Replacing the long-range repulsion in a C₁₂H₁₂ non-Kekulé diradical with one hexagon by a short-range lower bound

The molecule is C₁₂H₁₂, with the SMILES [CH2]C(=C)C1=CC(=C)C=C([CH2])C1=C. Its 12 carbons, numbered in that order, have one π orbital each, and the 12 bonds are 1–2–3, 4–5–6–7, 8–9–10, 11–12, 2–4, 4–11, 6–8 and 9–11. The Hamiltonian is H = −t Σ hᵢⱼ + U Σ nᵢ↑nᵢ↓ + Σ Vᵢⱼ(nᵢ − 1)(nⱼ − 1), where hᵢⱼ = Σσ (c†ᵢσ cⱼσ + h.c.) hops along a bond. Here t = 2.4 eV and U = 11.26 eV. The geometry is idealized as flat, with bonds of 1.4 Å, regular rings, radial bonds from the rings and 120° angles in the chains; 1–2–4–5 is trans. The last sum has each pair of atoms once. At r Å apart, Vᵢⱼ is Ohno's form U/√(1 + (Ur/14.4)²) rounded to 0.01 eV, which at the shortest distances gives 7.59 eV at 1.40 Å, 5.25 eV at 2.425 Å and 4.68 eV at 2.80 Å.

E₀ is the lowest energy of this finite Pariser–Parr–Pople model with 12 π electrons. How much of the repulsion can a short-range model keep, while staying below it as an operator?

Bounds are rounded outwards (lower ones down, upper ones up), and the uniform repulsion W is rounded down. Errors come from the printed numbers.

Up to one-body terms the repulsion is ½Σᵢⱼ Vᵢⱼnᵢnⱼ, with Vᵢᵢ = U. Some of its rows are:
atom 1: 11.26, 7.59, 5.25, 5.25, 3.67, 2.87, 2.31, 2.77, 3.28, 2.77, 4.68, 5.25
atom 2: 7.59, 11.26, 7.59, 7.59, 5.25, 3.67, 2.87, 3.28, 3.67, 2.87, 5.25, 4.68
atom 3: 5.25, 7.59, 11.26, 5.25, 4.68, 3.28, 2.77, 2.77, 2.87, 2.31, 3.67, 3.28
atom 4: 5.25, 7.59, 5.25, 11.26, 7.59, 5.25, 3.67, 4.68, 5.25, 3.67, 7.59, 5.25
atom 5: 3.67, 5.25, 4.68, 7.59, 11.26, 7.59, 5.25, 5.25, 4.68, 3.28, 5.25, 3.67
atom 6: 2.87, 3.67, 3.28, 5.25, 7.59, 11.26, 7.59, 7.59, 5.25, 3.67, 4.68, 3.28

Put xᵢ = nᵢ − 1, so that Σxᵢ = 0; all eigenvalues below are on such neutral vectors. If V − W is positive semidefinite on them, dropping ½x·(V − W)x can only lower the energy. This is Onsager's argument, and it leaves the repulsion W and a one-body potential. The simpler model's ground state, tried in the full H, also gives an upper bound. A uniform on-site W can be as large as V's least eigenvalue, 1.610 eV, whose charge pattern is (0.08, −0.29, 0.11, 0.49, −0.31, 0.30, −0.06, −0.26, 0.38, −0.11, −0.47, 0.15). With W = 1.6 eV, the dropped term's mean in H's numerical ground state is spread over V's eigenvectors as follows.

eigenvalue v | ⟨x²⟩ along it | ½(v − 1.6)⟨x²⟩
1.610 | 0.7040 | 0.004
2.176 | 0.5945 | 0.171
2.334 | 0.5619 | 0.206
3.053 | 0.5261 | 0.382
4.199 | 0.4437 | 0.577
5.000 | 0.2729 | 0.464
5.583 | 0.2690 | 0.536
7.398 | 0.2125 | 0.616
8.447 | 0.1444 | 0.494
14.417 | 0.0987 | 0.633
17.883 | 0.0535 | 0.436

A small semidefinite program then chooses, for each of three ranges, a W that is positive semidefinite on neutral vectors and makes that mean nearly least, and V − W ⪰ 0 is checked exactly after rounding. The longest-ranged W is not shown. The table has each entry where some W isn't 0.

atom or pair | V | W on-site | W up to one bond
1 | 11.26 | 4.62 | 4.48
2 | 11.26 | 0.75 | 4.36
3 | 11.26 | 4.47 | 5.46
4 | 11.26 | 1.07 | 3.82
5 | 11.26 | 2.70 | 4.30
6 | 11.26 | 0.18 | 4.44
7 | 11.26 | 5.67 | 5.37
8 | 11.26 | 3.65 | 3.83
9 | 11.26 | 0.13 | 3.88
10 | 11.26 | 5.08 | 5.71
11 | 11.26 | 1.52 | 3.77
12 | 11.26 | 3.15 | 4.09
1–2 | 7.59 | 0 | 1.42
2–3 | 7.59 | 0 | 1.63
2–4 | 7.59 | 0 | 1.18
4–5 | 7.59 | 0 | 1.16
4–11 | 7.59 | 0 | 1.07
5–6 | 7.59 | 0 | 1.42
6–7 | 7.59 | 0 | 1.78
6–8 | 7.59 | 0 | 1.21
8–9 | 7.59 | 0 | 0.97
9–10 | 7.59 | 0 | 1.51
9–11 | 7.59 | 0 | 1.13
11–12 | 7.59 | 0 | 1.00

Each interacting model's energy is certified by Barta's inequality in Lieb's cone of spin-reflection-positive states, in about 6.7 s. The best determinant found, which breaks spin symmetry with |n↑ − n↓| up to 0.70, gives −22.642 eV, which is 1.313 eV above the last row's upper bound. Errors are measured from that bound, as shares of this correlation energy.

W | largest eigenvalue of V − W | dropped term's mean in H's state | Σ⟨nᵢ↑nᵢ↓⟩ in the simpler model | E₀ ≥ | E₀ ≤ | lower bound's error
none (Hartree) | 17.88 | 7.623 | degenerate | −33.599 | – | 735%
uniform on-site | 16.28 | 4.519 | 2.45 | −29.406 | −22.676 | 415%
on-site | 15.25 | 3.108 | 2.18 | −27.559 | −23.320 | 274%
up to one bond | 11.12 | 1.516 | 2.10 | −25.632 | −23.751 | 128%
up to two bonds | 6.47 | 0.858 | 2.02 | −24.882 | −23.875 | 71%
all of V | 0.00 | 0.000 | 1.94 | −23.956 | −23.955 | –

Cutting V off in the fluctuations x, while keeping the one-body potential, isn't safe. Taking U alone or U and the bonds' Vᵢⱼ as W leaves least eigenvalues of −9.65 and −11.40 eV in V − W, and gives energies of about −13.989 and −31.934 eV, the first of which is above E₀.